A one-dimensional cluster ABCD with contact forces

The real line holds one particle A of mass 2, one particle B of mass 2, one particle C of mass 2 and one particle D of mass 3. H = Σpᵢ²/2mᵢ + Σgᵢⱼδ(xᵢ − xⱼ) over six pairs (ħ = 1), where g(AB) = −1, g(AC) = −2, g(AD) = −1, g(BC) = −1, g(BD) = −4 and g(CD) = 1. Is ABCD stable, and where is the bottom E of its spectrum?

Decimal bounds, including those on the margin of stability, are rounded outwards (lower ones down, upper ones up). Percentages come from the printed bounds.

A pair of reduced mass μ has the cusp exp(−κ|x|), with κ = −μg: κ(AB) = 1 × 1 = 1, κ(AC) = 2 × 1 = 2, κ(AD) = 1 × 6/5 = 6/5, κ(BC) = 1 × 1 = 1, κ(BD) = 4 × 6/5 = 24/5 and κ(CD) = −1 × 6/5 = −6/5. So AB is bound at −½ × 1 × 1 = −1/2, AC is bound at −½ × 2 × 2 = −2, AD is bound at −½ × 6/5 × 1 = −3/5, BC is bound at −½ × 1 × 1 = −1/2 and BD is bound at −½ × 24/5 × 4 = −48/5.

Hall–Post: the internal kinetic energy is the sum of the pairs' relative ones with weights (mᵢ + mⱼ)/9, and each weight divides that pair's energy. Dropping the CD repulsion leaves E ≥ −(1/2)/(4/9) − 2/(4/9) − (3/5)/(5/9) − (1/2)/(4/9) − (48/5)/(5/9) = −2511/100 = −25.1100.

Barta: E is at least the least Hψ/ψ of any positive ψ. The product ψ of the six cusps cancels every δ, and decays in each gap at the rate a = Σκ of the pairs spanning it. With vᵢ = −∂ᵢ ln ψ/mᵢ, the twelve orderings up to reflection have
ordering | a | v | Hψ/ψ = −Σ½mv² | probability
ABCD | 21/5, 9, 24/5 | −21/10, −12/5, 21/10, 8/5 | −921/50 | 0.0249
ABDC | 21/5, 9, 9/5 | −21/10, −12/5, 12/5, 9/10 | −981/50 | 0.0664
ACBD | 21/5, 2, 24/5 | −21/10, 11/10, −7/5, 8/5 | −571/50 | 0.1121
ACDB | 21/5, 2, 34/5 | −21/10, 11/10, −8/5, 17/5 | −1051/50 | 0.0791
ADBC | 21/5, 33/5, 9/5 | −21/10, −4/5, 12/5, 9/10 | −597/50 | 0.0906
ADCB | 21/5, 33/5, 34/5 | −21/10, −4/5, −1/10, 17/5 | −847/50 | 0.0240
BACD | 34/5, 9, 24/5 | −17/5, −11/10, 21/10, 8/5 | −1051/50 | 0.0154
BADC | 34/5, 9, 9/5 | −17/5, −11/10, 12/5, 9/10 | −1111/50 | 0.0410
BCAD | 34/5, 33/5, 24/5 | −17/5, 1/10, 9/10, 8/5 | −811/50 | 0.0210
BDAC | 34/5, 2, 9/5 | −17/5, 8/5, 1/10, 9/10 | −811/50 | 0.1846
CABD | 9/5, 2, 24/5 | −9/10, −1/10, −7/5, 8/5 | −331/50 | 0.2616
CBAD | 9/5, 33/5, 24/5 | −9/10, −12/5, 9/10, 8/5 | −561/50 | 0.0793
The least value, in BADC, proves E ≥ −1111/50 = −22.2200. The probabilities go as 1/Πa, and averaging with their unrounded values gives E ≤ −150711/11260 ≤ −13.3846.

The v need not be a gradient. Squaring ∂ᵢ + mᵢvᵢ proves E ≥ −max Σ½mv² whenever the separation speeds of two neighbours, before and after their exchange, add up to at least −2g: 2 for AB, 4 for AC, 2 for AD, 2 for BC, 8 for BD and −2 for CD. The optimum rounds to this, with v reversed and negated in mirror images.
ordering | v | Σ½mv²
ABCD | −1.95, −2.02, 2.04, 1.3 | 14.5795
ABDC | −1.88, −2.01, 2.06, 0.8 | 14.5799
ACBD | −2.08, 0.42, −1.64, 2.21 | 14.51855
ACDB | −1.77, 0.87, −1.3, 2.85 | 14.5473
ADBC | −1.92, −1.25, 2.68, 1.13 | 14.48945
ADCB | −1.97, −0.55, −0.38, 3.17 | 14.52795
BACD | −2.86, −0.79, 1.95, 1.13 | 14.52155
BADC | −2.84, −0.71, 1.9, 0.72 | 14.5031
BCAD | −3.12, −0.26, 1, 1.58 | 14.5466
BDAC | −3.25, 0.89, 0.28, 1.64 | 14.51865
CABD | −1.86, −0.36, −1.42, 2.44 | 14.536
CBAD | −1.47, −2.33, 0.73, 2.06 | 14.4881
In BDAC, for instance, BD has 4.14 + 3.86 = 8 with DBAC, DA has −0.61 + 2.61 = 2 with BADC and AC has 1.36 + 2.64 = 4 with BDCA. Hence E ≥ −14.5799.

For an upper bound, let the rate in a gap depend freely on the two groups that it separates: a = 4.1 for A–BCD, 6.4 for B–ACD, 2.6 for C–ABD, 6 for D–ABC, 8.5 for AB–CD, 3 for AC–BD and 7.3 for AD–BC.
ordering | probability, rounded to sum to 1 | v | Σ½mv² | contacts Σga
ABCD | 0.0386 | −2.05, −2.2, 1.25, 2 | 16.61 | −4.1 − 8.5 + 6 = −6.6
ABDC | 0.0890 | −2.05, −2.2, 59/30, 1.3 | 16.53 | −4.1 − 34 + 2.6 = −35.5
ACBD | 0.1092 | −2.05, 0.55, −1.5, 2 | 12.76 | −8.2 − 3 − 24 = −35.2
ACDB | 0.1024 | −2.05, 0.55, −17/15, 3.2 | 16.67 | −8.2 + 3 − 25.6 = −30.8
ADBC | 0.1036 | −2.05, −16/15, 2.35, 1.3 | 13.12 | −4.1 − 29.2 − 2.6 = −35.9
ADCB | 0.0421 | −2.05, −16/15, 0.45, 3.2 | 16.35 | −4.1 + 7.3 − 6.4 = −3.2
BACD | 0.0247 | −3.2, −1.05, 1.25, 2 | 18.91 | −6.4 − 17 + 6 = −17.4
BADC | 0.0570 | −3.2, −1.05, 59/30, 1.3 | 18.83 | −6.4 − 8.5 + 2.6 = −12.3
BCAD | 0.0288 | −3.2, −0.45, 0.65, 2 | 16.87 | −6.4 − 14.6 − 6 = −27
BDAC | 0.1615 | −3.2, 17/15, 0.2, 1.3 | 13.90 | −25.6 − 3 − 5.2 = −33.8
CABD | 0.1723 | −1.3, −0.2, −1.5, 2 | 9.980 | −5.2 − 3 − 24 = −32.2
CBAD | 0.0708 | −1.3, −2.35, 0.65, 2 | 13.64 | −2.6 − 7.3 − 6 = −15.9
The unrounded entries give E ≤ −14.0927, and sums of 3, 8 and 24 such functions give −14.1776, −14.2327 and −14.2501 (1.2 s).

Against E ≤ −14.2501, relative gaps are 76% for Hall–Post, 56% for Barta and 2.0% for the unrounded v, whose bound is −14.5286 (30 ms). Dropping the CD repulsion lowers that to −15.917. Uncertified, the optimum's multipliers (and the trial state) give probability 0.135 (0.154) to BDAC, 0.120 (0.150) to CABD and 0.112 (0.111) to ADBC, the trial state's three likeliest orderings, while ⟨δ⟩ is 2.24 (2.14) for AB, 2.22 (2.15) for AC, 2.21 (2.19) for AD, 1.64 (1.60) for BC, 4.88 (4.88) for BD and 1.01 (1.25) for CD.

The same bound on the fragments gives thresholds of at least −11.8544 for C + ABD, −58/5 for AC + BD, at least −9.6708 for A + BCD, at least −3.7664 for D + ABC, at least −2.3781 for B + ACD, −11/10 for AD + BC and −1/2 for AB + CD. So ABCD is stable, by at least 2.3957, or about 17% of |E|.